A ladder of bounds on the lowest ¹Σ⁺, ³Σ⁺ and ³Π levels of He₂H₂⁴⁺ (line with spacings R, 3R/2 and R, R = 1.5 bohr)

Two electrons move in the continuum around fixed nuclei: He(1), He(2), H(1) and H(2) lie on a line in that order, with spacings R, 3R/2 and R, where R = 1.5. In atomic units Ĥ = h₁ + h₂ + 1/r₁₂, with h = −∇²/2 − 2/r_He(1) − 2/r_He(2) − 1/r_H(1) − 1/r_H(2). Energies omit the nuclear repulsion, 1/1.5 + 4/1.5 + 2/2.25 + 2·2/3.75 + 2/5.25 ≈ 5.670. The point group is C∞v, of whose rotations about the z axis only multiples of 45° are used to sort the states. In each of the sectors ¹Σ⁺ (totally symmetric), ³Σ⁺ and ³Π (transforming like x), the levels are E₀ ≤ E₁ ≤ …, with each multiplet counted once. Enclose E₀.

Bounds are rounded outwards (lower ones and ρ down, upper ones up). Percentage gaps come from the printed numbers.

The simplest bound unites the centres. With the hydrogen-like g_A = −∇²/2 − 6/r_A, h = (1/3)g_He(1) + (1/3)g_He(2) + (1/6)g_H(1) + (1/6)g_H(2), so dropping the repulsion and filling each g's shells gives at least −36 for singlets (1s²) and −22.5 for triplets (1s 2s). The states of h below −1.06 are counted by the eigenvalues above 1 of its Birman–Schwinger kernel. Expanding that in 1540 Sturmians, with a bound on the rest, shows that eigenvalue number 19 is at most 0.966, so there are only 18: 8×σ + 4×π + δ. Gaussian orbitals |i⟩ approximate those, and 4×σ + 2×π more allow for correlation. Bounds on their residuals prove h ≥ Σ eᵢ|i⟩⟨i| − 1.06(1 − P), where P projects on all 26. These are the main ones used below, with their radius about the centre of charge, their mean inverse distance from each kind of centre (which shows where they sit) and their e:

orbital | √⟨r²⟩ | ⟨1/r_He(1)⟩ | ⟨1/r_He(2)⟩ | ⟨1/r_H(1)⟩ | ⟨1/r_H(2)⟩ | e
1σ | 1.41 | 1.18 | 1.59 | 0.37 | 0.24 | −4.235
2σ | 1.80 | 1.59 | 1.21 | 0.36 | 0.23 | −3.396
3σ | 2.22 | 0.31 | 0.50 | 1.18 | 0.70 | −2.480
1π | 1.99 | 0.60 | 0.70 | 0.36 | 0.24 | −2.106
4σ | 2.7 | 0.36 | 0.55 | 0.55 | 0.75 | −1.843
5σ | 2.7 | 0.53 | 0.50 | 0.42 | 0.38 | −1.661
2π | 2.6 | 0.43 | 0.44 | 0.47 | 0.34 | −1.578
3π | 3.4 | 0.37 | 0.42 | 0.36 | 0.32 | −1.259

¹Σ⁺ has 12·13/2 (σ⊗σ) + 6·7/2 (π⊗π) + 1·2/2 (δ⊗δ) = 100 configurations. ³Σ⁺ has 12·11/2 (σ⊗σ) + 6·5/2 (π⊗π) = 81 configurations. ³Π has 12·6 (σ⊗π) + 6·1 (π⊗δ) = 78 configurations. Without repulsion a configuration has its bare energy, the sum of its e. A state with an electron outside P is only known to lie above −4.235 − 1.06 = −5.295, a ceiling on every bound from these orbitals. Bazley's projection restores part of the repulsion: by Cauchy–Schwarz, 1/r₁₂ is at least the operator that is (Q r₁₂ Q)⁻¹ on a set Q of configurations and 0 elsewhere, so that replacement lowers every level.

Alone in Q, a configuration is lifted by 1/⟨r₁₂⟩, which is less than its true ⟨1/r₁₂⟩, while the others stay at their bare energies. The lowest few are:

sector | configuration | bare | ⟨r₁₂⟩ | bare + 1/⟨r₁₂⟩ | ⟨1/r₁₂⟩
¹Σ⁺ | (1σ)² | −4.235 − 4.235 = −8.470 | 1.235 | −7.66 | 1.08
¹Σ⁺ | 1σ 2σ | −4.235 − 3.396 = −7.631 | 1.078 | −6.70 | 1.28
¹Σ⁺ | (2σ)² | −3.396 − 3.396 = −6.792 | 1.505 | −6.13 | 0.990
¹Σ⁺ | 1σ 3σ | −4.235 − 2.480 = −6.715 | 3.031 | −6.39 | 0.421
³Σ⁺ | 1σ 2σ | −4.235 − 3.396 = −7.631 | 1.771 | −7.07 | 0.638
³Σ⁺ | 1σ 3σ | −4.235 − 2.480 = −6.715 | 3.055 | −6.39 | 0.378
³Σ⁺ | 1σ 4σ | −4.235 − 1.843 = −6.078 | 3.181 | −5.76 | 0.400
³Σ⁺ | 1σ 5σ | −4.235 − 1.661 = −5.896 | 2.714 | −5.53 | 0.454
³Π | 1σ 1π | −4.235 − 2.106 = −6.341 | 1.981 | −5.84 | 0.592
³Π | 1σ 2π | −4.235 − 1.578 = −5.813 | 2.847 | −5.46 | 0.419
³Π | 2σ 1π | −3.396 − 2.106 = −5.502 | 2.058 | −5.02 | 0.574
³Π | 1σ 3π | −4.235 − 1.259 = −5.494 | 3.371 | −5.20 | 0.379

With Q made of all configurations of the lowest orbitals (28 s in all), each sector's first two levels are bounded as follows:

orbitals | size of Q in ¹Σ⁺ | E₀ ≥ | E₁ ≥ | size of Q in ³Σ⁺ | E₀ ≥ | E₁ ≥ | size of Q in ³Π | E₀ ≥ | E₁ ≥
1 | 1 | −7.661 | −7.631 | 0 | −7.631 | −6.715 | 0 | −6.341 | −5.813
2 | 3 | −7.631 | −6.715 | 1 | −7.067 | −6.715 | 0 | −6.341 | −5.813
3 | 6 | −7.626 | −6.694 | 3 | −7.062 | −6.379 | 0 | −6.341 | −5.813
5 | 7 | −7.620 | −6.694 | 3 | −7.062 | −6.379 | 3 | −5.835 | −5.813
7 | 16 | −7.605 | −6.685 | 10 | −7.055 | −6.368 | 5 | −5.830 | −5.813
12 | 25 | −7.601 | −6.667 | 16 | −7.047 | −6.367 | 14 | −5.825 | −5.494
18 | 47 | −7.593 | −6.660 | 34 | −7.042 | −6.366 | 36 | −5.813 | −5.451
22 | 71 | −7.586 | −6.637 | 55 | −7.039 | −6.364 | 55 | −5.809 | −5.443
26 | 100 | −7.556 | −6.599 | 81 | −7.022 | −6.362 | 78 | −5.798 | −5.441

For a normalized ψ of K symmetrized correlated Gaussians, λ = ⟨Ĥ⟩ is an upper bound and r = (Ĥ − λ)ψ is the residual. If λ < ρ ≤ E₁, then (Ĥ − E₀)(Ĥ − ρ) ≥ 0, which gives Temple's E₀ ≥ λ − ‖r‖²/(ρ − λ). Even with half its kinetic energy, h is certified to stay above −7.1. So with T the electrons' kinetic energy and any s > 0, Ĥ + c ≥ (T + s)/2 for c = 14.2 + s/2. Dividing the product by Ĥ + c discounts the residual's short wavelengths, and gives the weighted bound E₀ ≥ λ − μ(ρ + c)/(ρ − λ) for a certified μ ≥ 2⟨r|(T + s)⁻¹|r⟩. Both norms are rounded up far enough to cover the rounding of λ.

¹Σ⁺ has ρ = −6.599, s = 2 and c = 15.2:

K | λ | ‖r‖² | μ | Temple's bound | weighted bound | seconds
4 | −7.388 | 7.97 | 0.236 | −17.5 | −9.961 | 0.2
8 | −7.467 | 4.76 | 0.0855 | −12.96 | −8.315 | 0.3
16 | −7.503 | 3.39 | 0.0211 | −11.26 | −7.704 | 0.8
32 | −7.5108 | 1.83 | 0.00383 | −9.52 | −7.5470 | 1.6
64 | −7.51227 | 0.659 | 0.000538 | −8.234 | −7.51734 | 3.8
128 | −7.512450 | 0.281 | 4.94×10⁻⁵ | −7.821 | −7.512916 | 11
256 | −7.5124666 | 0.104 | 4.47×10⁻⁶ | −7.627 | −7.5125087 | 41

In the last row ρ − λ = 0.9134666, so the weighted bound subtracts 4.47×10⁻⁶·8.601/0.9134666 ≤ 0.0000421.

³Σ⁺ has ρ = −6.362, s = 2 and c = 15.2:

K | λ | ‖r‖² | μ | Temple's bound | weighted bound | seconds
4 | −6.907 | 8.41 | 0.185 | −22.4 | −9.908 | 0.1
8 | −6.977 | 5.84 | 0.0576 | −16.48 | −7.805 | 0.3
16 | −7.002 | 3.54 | 0.0162 | −12.54 | −7.226 | 0.7
32 | −7.0086 | 1.79 | 0.00336 | −9.78 | −7.0546 | 1.5
64 | −7.00996 | 0.740 | 0.000560 | −8.16 | −7.01760 | 3.8
128 | −7.010153 | 0.381 | 5.60×10⁻⁵ | −7.598 | −7.010917 | 11
256 | −7.0101711 | 0.137 | 5.52×10⁻⁶ | −7.222 | −7.0102464 | 42

In the last row ρ − λ = 0.6481711, so the weighted bound subtracts 5.52×10⁻⁶·8.838/0.6481711 ≤ 0.0000753.

³Π has ρ = −5.441, s = 5 and c = 16.7 (its Gaussians also reach ³Φ, which Bazley's bound puts above −5.295):

K | λ | ‖r‖² | μ | Temple's bound | weighted bound | seconds
4 | −5.698 | 4.19 | 0.103 | −22.1 | −10.211 | 0.2
8 | −5.752 | 2.94 | 0.0396 | −15.21 | −7.186 | 0.5
16 | −5.776 | 2.04 | 0.0145 | −11.87 | −6.264 | 1.2
32 | −5.7840 | 1.07 | 0.00304 | −8.91 | −5.8838 | 2.7
64 | −5.7855 | 0.517 | 0.000590 | −7.29 | −5.8048 | 6.6
128 | −5.78576 | 0.236 | 0.000114 | −6.471 | −5.78949 | 20
256 | −5.785806 | 0.108 | 2.71×10⁻⁵ | −6.100 | −5.786691 | 68

In the last row ρ − λ = 0.344806, so the weighted bound subtracts 2.71×10⁻⁵·11.259/0.344806 ≤ 0.000885.

Here are the lower bounds together. In brackets is each one's gap to the best upper bound, relative to the ionization energy (the ion's ground energy, from a separate trial function, less this level's upper bound: −4.234 + 7.512 = 3.278 for ¹Σ⁺, −4.234 + 7.010 = 2.776 for ³Σ⁺, −4.234 + 5.785 = 1.551 for ³Π).

method | ¹Σ⁺ | ³Σ⁺ | ³Π
united centres | −36 (869%) | −22.5 (558%) | −22.5 (1078%)
bare | −8.470 (29%) | −7.631 (22%) | −6.341 (36%)
Bazley, one configuration | −7.661 (4.5%) | −7.067 (2.0%) | −5.837 (3.3%)
Bazley, 26 orbitals | −7.556 (1.3%) | −7.022 (0.43%) | −5.798 (0.79%)
Temple | −7.627 (3.5%) | −7.222 (7.6%) | −6.100 (20%)
weighted | −7.5125087 (0.0013%) | −7.0102464 (0.0027%) | −5.786691 (0.057%)
E₀ ∈ | [−7.5125087, −7.5124666] | [−7.0102464, −7.0101711] | [−5.786691, −5.785806]

³Σ⁺ − ¹Σ⁺ is in [0.5022202, 0.5023376], and the first row whose bound on ³Σ⁺ proves that order is "Bazley, one configuration". ³Π − ¹Σ⁺ is in [1.7257756, 1.7267027], and the first row whose bound on ³Π proves that order is "bare". Adding at least 5.669 for the centres puts ¹Σ⁺ above −1.844, at least 2.156 above separated ground-state He⁺ + He⁺ + H⁺ + H⁺ (−2 − 2 = −4). Adding at least 5.669 for the centres puts ³Σ⁺ above −1.342, at least 2.658 above separated ground-state He⁺ + He⁺ + H⁺ + H⁺. The lowest triplet is ³Σ⁺, as the same methods give ³Π ≥ −5.786691 and at least −5.295 in every other sector. The last trial functions have these means, which are not bounds (Σ runs over the electrons, and equivalent centres are averaged):

state | kinetic energy | r₁₂ | 1/r₁₂ | Σ1/r_He(1) | Σ1/r_He(2) | Σ1/r_H(1) | Σ1/r_H(2)
¹Σ⁺ | 3.529 | 1.49 | 0.847 | 2.475 | 2.867 | 0.735 | 0.469
³Σ⁺ | 4.450 | 1.88 | 0.600 | 2.705 | 2.712 | 0.754 | 0.472
³Π | 2.692 | 2.29 | 0.513 | 1.743 | 2.141 | 0.738 | 0.485